The 5pσ level of FeH²⁶⁺ at R = 2.5 bohr

An electron in ℝ³ has H = −½Δ − 26/r_A − 1/r_B in atomic units, with A and B fixed 2.5 apart. In ξ = (r_A+r_B)/2.5 and η = (r_B−r_A)/2.5, 5pσ has axial angular momentum m = 0, 3 nodes in ξ and one node in η. We enclose the 5pσ eigenvalue E.

Bounds are rounded outwards (lower ones down, upper ones up). Gaps and percentages come from the printed numbers, unless stated otherwise.

At R = 0 the level is the 5p state of charge 27, at −729/50. 4sσ and 5pσ never cross, so at large R they end at −169/8 (n = 4 on A) and −338/25 (n = 5 on A), 5pσ with parabolic numbers n₁ = 3, n₂ = 1. The multipole series −338/25 − 1/R + 15/(26R²) estimates −13.8277, without proof.

With E = −(8/25)p², 2r_Ar_B(H−E) splits into
X = −∂(ξ²−1)∂ + p²(ξ²−1) − 67.5ξ on ξ > 1 and Y = −∂(1−η²)∂ + p²(1−η²) − 62.5η on |η| < 1.
Let α be X's fourth eigenvalue, and β Y's second. Both grow with p, and they cancel at the p of 5pσ. So any p and λ with α ≥ λ ≥ −β prove E ≥ −(8/25)p², and the reverse inequalities prove the reverse.

For a lower bound take p = 6.6 and λ = 14.5, and put ν = 67.5/2p = 225/44 and x = 13.2(ξ−1). Expand in Laguerre functions, f = e^(−x/2) Σ cₖLₖ(x). X is the diagonal 26.4(k+1/2) − ν(ν−1) − 67.5, plus D†D with D = x d/dx + x/2 − 181/44. D†D is a sum of squares that link neighbouring k. Dropping the squares that reach k ≥ 5 can only lower X − 14.5. It leaves a diagonal tail ≥ 42.1 and this form, exact in the proof and rounded here:
−89.84c₀² − 63.44c₁² − 37.04c₂² − 10.64c₃² + 15.76c₄² + (4.114c₀ + c₁)² + (3.114c₁ + 2c₂)² + (2.114c₂ + 3c₃)² + (1.114c₃ + 4c₄)².
Gaussian elimination, here and below on the exact form, gives the pivots −72.9 (c₀), −52.5 (c₁), −27.8 (c₂), 1.05 (c₃), 12.9 (c₄). Each negative one counts an eigenvalue under λ, and with 3 negative pivots, α ≥ 14.5.

On series Σ (2l+1)uₗPₗ(η) of Legendre polynomials, Y + 14.5 has the form Σ [(2l+1)(l²+l−48)uₗ² + 62.5(l+1)(uₗ−uₗ₊₁)² + 43.56(l+1)(l+2)(uₗ−uₗ₊₂)²/(2l+3)]. Dropping the squares that reach l ≥ 11 leaves a tail ≥ 84 and this symmetric 11×11 band matrix:
l | diagonal | to l+1 | to l+2 | pivot
0 | 43.54 | −62.5 | −29.04 | 43.5
1 | 101.8 | −125 | −52.27 | 12.1
2 | 206.2 | −187.5 | −74.67 | −2118
3 | 334.6 | −250 | −96.8 | 499
4 | 504.0 | −312.5 | −118.8 | 411
5 | 727.0 | −375 | −140.7 | 402
6 | 1016 | −437.5 | −162.6 | 415
7 | 1383 | −500 | −184.5 | 453
8 | 1839 | −562.5 | −206.3 | 579
9 | 2170 | −625 | – | 810
10 | 2133 | – | – | 987
With one negative pivot, β ≥ −14.5 and E ≥ −(8/25)(6.6)² ≥ −13.94.

For an upper bound keep every square, but set the coefficients with k ≥ 5 or l ≥ 11 to zero, which can only raise α and β. At p = 6.55, λ = 14 and ν = 675/131, X − 14 gives
−89.80c₀² − 63.60c₁² − 37.40c₂² − 11.20c₃² + 15.00c₄² + (4.153c₀ + c₁)² + (3.153c₁ + 2c₂)² + (2.153c₂ + 3c₃)² + (1.153c₃ + 4c₄)² + (0.1527c₄)²,
with pivots −72.6 (c₀), −52.4 (c₁), −28.0 (c₂), 0.621 (c₃), −3.23 (c₄), so α < 14. Y + 14 gives Σ [(2l+1)(l²+l−48.5)uₗ² + 62.5(l+1)(uₗ−uₗ₊₁)² + 42.9025(l+1)(l+2)(uₗ−uₗ₊₂)²/(2l+3)]:
l | diagonal | to l+1 | to l+2 | pivot
0 | 42.60 | −62.5 | −28.60 | 42.6
1 | 99.48 | −125 | −51.48 | 7.79
2 | 202.1 | −187.5 | −73.55 | −3395
3 | 328.8 | −250 | −95.34 | 479
4 | 496.6 | −312.5 | −117.0 | 395
5 | 717.9 | −375 | −138.6 | 377
6 | 1005 | −437.5 | −160.2 | 358
7 | 1370 | −500 | −181.7 | 267
8 | 1825 | −562.5 | −203.2 | −495
9 | 2382 | −625 | – | 4659
10 | 3053 | – | – | 3130
With 2 negative pivots, β < −14 and E < −13.72.

Keeping N Laguerre and L Legendre terms, and tuning p, gives these bounds on E. The spreads are the distances between the two bounds on α, and on β, at the true p.
N | L | α spread | β spread | lower | upper | gap/(−E) | time
0 | 0 | – | – | −30.5 | none | – | 5 ms
5 | 3 | 0.0003 | 91 | −23.7 | −7.3 | 119% | 7 ms
5 | 5 | 0.0003 | 36 | −18.3 | −11.2 | 51% | 7 ms
5 | 7 | 0.0003 | 10 | −15.2 | −13.2 | 14% | 7 ms
5 | 9 | 0.0003 | 2 | −14.10 | −13.77 | 2.4% | 7 ms
5 | 11 | 0.0003 | 0.07 | −13.847 | −13.833 | 0.10% | 7 ms
5 | 13 | 0.0003 | 0.001 | −13.83535 | −13.83503 | 0.0023% | 8 ms
6 | 15 | 1×10⁻⁶ | 1×10⁻⁵ | −13.8350939 | −13.8350913 | 1.9×10⁻⁵% | 9 ms
8 | 17 | 3×10⁻¹⁰ | 6×10⁻⁸ | −13.835091624 | −13.835091612 | 8.7×10⁻⁸% | 9 ms
The first row, with no squares, solves 14p + 33.75/p − 1139.0625/p² = 128. With long cuts but one whole group of squares omitted, the bound is −22.5 without 62.5(1−η) (63% too low), −17.8 without p²(1−η²) (29% too low) and −15.8 without D†D (14% too low). The estimate −13.8277 was 0.053% too high.

Uncertified, the eigenfunctions of X and Y for 5pσ have ⟨ξ⟩ = 1.512, ⟨ξ²⟩ = 2.455, ⟨η⟩ = 0.810 and ⟨η²⟩ = 0.674. So ⟨1/r_A⟩ = (4/5)(1.512 + 0.810)/(2.455 − 0.674) = 1.04, ⟨1/r_B⟩ = (4/5)(1.512 − 0.810)/(2.455 − 0.674) = 0.315. Their unrounded values give ⟨−½Δ⟩ = 13.6 and, by the virial theorem, dE/dR = 0.097.

Changing B's charge at R = 2.5, cuts that reach a gap of 0.01% before rounding give:
Z_B | p | N | L | E
0 | 6.5 | 5 | 13 | [−13.521, −13.519]
0.25 | 6.5 | 5 | 13 | [−13.599, −13.598]
0.5 | 6.5 | 5 | 13 | [−13.678, −13.677]
0.75 | 6.6 | 5 | 13 | [−13.757, −13.756]
1 | 6.6 | 5 | 13 | [−13.836, −13.835]
1.25 | 6.6 | 5 | 13 | [−13.915, −13.913]
1.5 | 6.6 | 5 | 13 | [−13.994, −13.992]